The ground-state spin of Mn₁₀ as a closed ladder of 5 rungs with crossed diagonals

All 10 sites are Mn²⁺ (s = 5/2). H = Σ J Sᵢ·Sⱼ over 25 bonds (model values, cm⁻¹):
J = 3 on 1–7, 1–10, 2–6, 2–8, 3–7, 3–9, 4–8, 4–10, 5–6, 5–9
J = 1 on 1–2, 1–5, 1–6, 2–3, 2–7, 3–4, 3–8, 4–5, 4–9, 5–10, 6–7, 6–10, 7–8, 8–9, 9–10
Without diagonalizing, which total spin from 0 to 25 has the least energy E(S)? M is the total Sᶻ.

Bounds, including those in the coupled state's steps, are rounded outwards (lower ones down, upper ones up). Differences and the percentage come from the printed bounds.

Lieb–Mattis fails on the loop 1–2–6–1, with its 3 antiferromagnetic bonds. A best collinear state turns 6…10 down and frustrates 10 bonds, for an energy −281.25 + 2×62.5 = −156.25 and |M| = 0.

S(A) sums the spins on the sites A, and a ⊗ b → c gives the sizes of two spins and of their sum. In a coupled state Sᵢ acts as gᵢS(A) (projection theorem), with g = 1 at first. Joining A to B adds the energy K times the product S(A)·S(B), where K = Σ J gᵢgⱼ over the bonds between them:
  Align S(1,3) to 5: g = 1/2.
  Align S(4,5) to 5: g = 1/2, inner bonds 1×6.25 = 6.25.
  Align S(6,8) to 5: g = 1/2.
  Align S(9,10) to 5: g = 1/2, inner bonds 1×6.25 = 6.25.
  S₂ with S(6,8), 5/2 ⊗ 5 → 5/2: product (8.75 − 8.75 − 30)/2 = −15, K = 2×3×(1/2) = 3, energy −45; g scales by (8.75 − 15)/8.75 = −5/7 and 12/7.
  S(1,3) with S₇, 5 ⊗ 5/2 → 5/2: product (8.75 − 30 − 8.75)/2 = −15, K = 2×3×(1/2) = 3, energy −45; g scales by (30 − 15)/8.75 = 12/7 and −5/7.
  S(2,6,8) with S(4,5), 5/2 ⊗ 5 → 5/2: product (8.75 − 8.75 − 30)/2 = −15, K = 2×3×(1/2)×(6/7) = 18/7, energy −270/7; g scales by (8.75 − 15)/8.75 = −5/7 and 12/7.
  S(1,3,7) with S(9,10), 5/2 ⊗ 5 → 5/2: product (8.75 − 8.75 − 30)/2 = −15, K = 2×3×(1/2)×(6/7) = 18/7, energy −270/7; g scales by (8.75 − 15)/8.75 = −5/7 and 12/7.
  S(1,3,7,9,10) with S(2,4,5,6,8), 5/2 ⊗ 5/2 → 0: product (0 − 8.75 − 8.75)/2 = −8.75, K = 4×1×(−30/49)×(25/49) + 4×1×(−30/49)×(6/7) + 2×1×(−30/49)×(−30/49) + 1×(25/49)×(25/49) + 2×1×(6/7)×(6/7) + 2×3×(6/7)×(6/7) = 8497/2401, energy < −30.96.
So min E ≤ 2×6.25 − 2×45 − 2×270/7 − 30.96 < −185.60, with S = 0. A matrix-product state certifies E(0) ≤ −201.87. Any sector with a lower bound above that is out.

Split H − 16M into solvable pieces, whose minima add up to a lower bound. M′ is a piece's own M:
  −S₁·S₆ is least at 5/2 ⊗ 5/2 → 5: −6.25; likewise S₂·S₇, S₃·S₈, S₄·S₉ and S₅·S₁₀
  2 S₁·S₇ − 4M′ is least at 5/2 ⊗ 5/2 → 1: 2×(−7.75) − 4×1 = −19.5; likewise S₁·S₁₀, S₂·S₆, S₂·S₈, S₃·S₇, S₃·S₉, S₄·S₈, S₄·S₁₀, S₅·S₆ and S₅·S₉
  0.5 S(1,2,6,7)² − 4M′ is least at spin 3: 0.5×12 − 4×3 = −6; likewise S(1,5,6,10)², S(2,3,7,8)², S(3,4,8,9)² and S(4,5,9,10)²
Bonds in several pieces get their full J: 2×1 − 1 = 1 on 1–6; 2 + 1 = 3 on 1–7 (and bonds equivalent by symmetry). The pieces' fields total 4×4 = 16 on every site. Subtract the squares' s(s+1) terms, 87.5. The sum is −5×6.25 − 10×19.5 − 5×6 − 87.5 = −343.75, so at M = S, E(S) ≥ −343.75 + 16S. That reaches −201.87 at S ≈ 8.87, and excludes S ≥ 9.

A moment bound minimizes ⟨H⟩ requiring only ⟨O†O⟩ ≥ 0 for spin polynomials O of a given degree (at degree 3, scalars and vectors on connected sites), and that S² acts as S(S+1) in the moments used. Optimality adds two facts about a sector's lowest state: ⟨[H, Sᵢ·Sⱼ×Sₖ]⟩ = 0, and ⟨[O, [H, O]]⟩ ≥ 0 for O = Σ c Sᵢ·Sⱼ. Certified bounds on E(S) (costs are for S = 0), with a dash where one wasn't run:
S | multiplets | degree 1 (5 moments, <0.1 s) ≥ | degree 2 (76, 0.1 s) ≥ | + optimality (76, 0.2 s) ≥ | + degree 3 (694, 3 s) ≥ | trial ≤
0 | 70,146 | −239.41 | −204.19 | −203.75 | −202.27 | −201.87
1 | 204,050 | −237.96 | −202.85 | −202.35 | −200.82 | −199.96
2 | 319,725 | −235.07 | −200.07 | – | – | –
3 | 407,925 | −230.73 | −195.85 | – | – | –
4 | 463,155 | −224.94 | −190.17 | – | – | –
5 | 484,155 | −217.70 | −183.01 | – | – | –
6 | 473,670 | −209.02 | −174.31 | – | – | –
7 | 437,590 | −198.89 | – | – | – | –
8 | 383,670 | −187.31 | – | – | – | –
The spins not listed are already excluded.

Degree 1 removes S = 7 and 8; degree 2 removes S = 2 to 6; optimality removes none; degree 3 removes S = 1. E(0) is enclosed to 0.4 cm⁻¹ (0.20% of 201.87). So the ground state has S = 0, as the collinear state suggests. The lowest level of another spin lies between −200.82 + 201.87 = 1.05 and −199.96 + 202.27 = 2.31 cm⁻¹ higher.

Uncertified, symmetrized ⟨Sᵢ·Sⱼ⟩ at S = 0 in the last relaxation (trial state in brackets), for one bond of each symmetry class: −4.08 (−4.37) on 1–2, 4.93 (5.21) on 1–6, −6.20 (−6.14) on 1–7.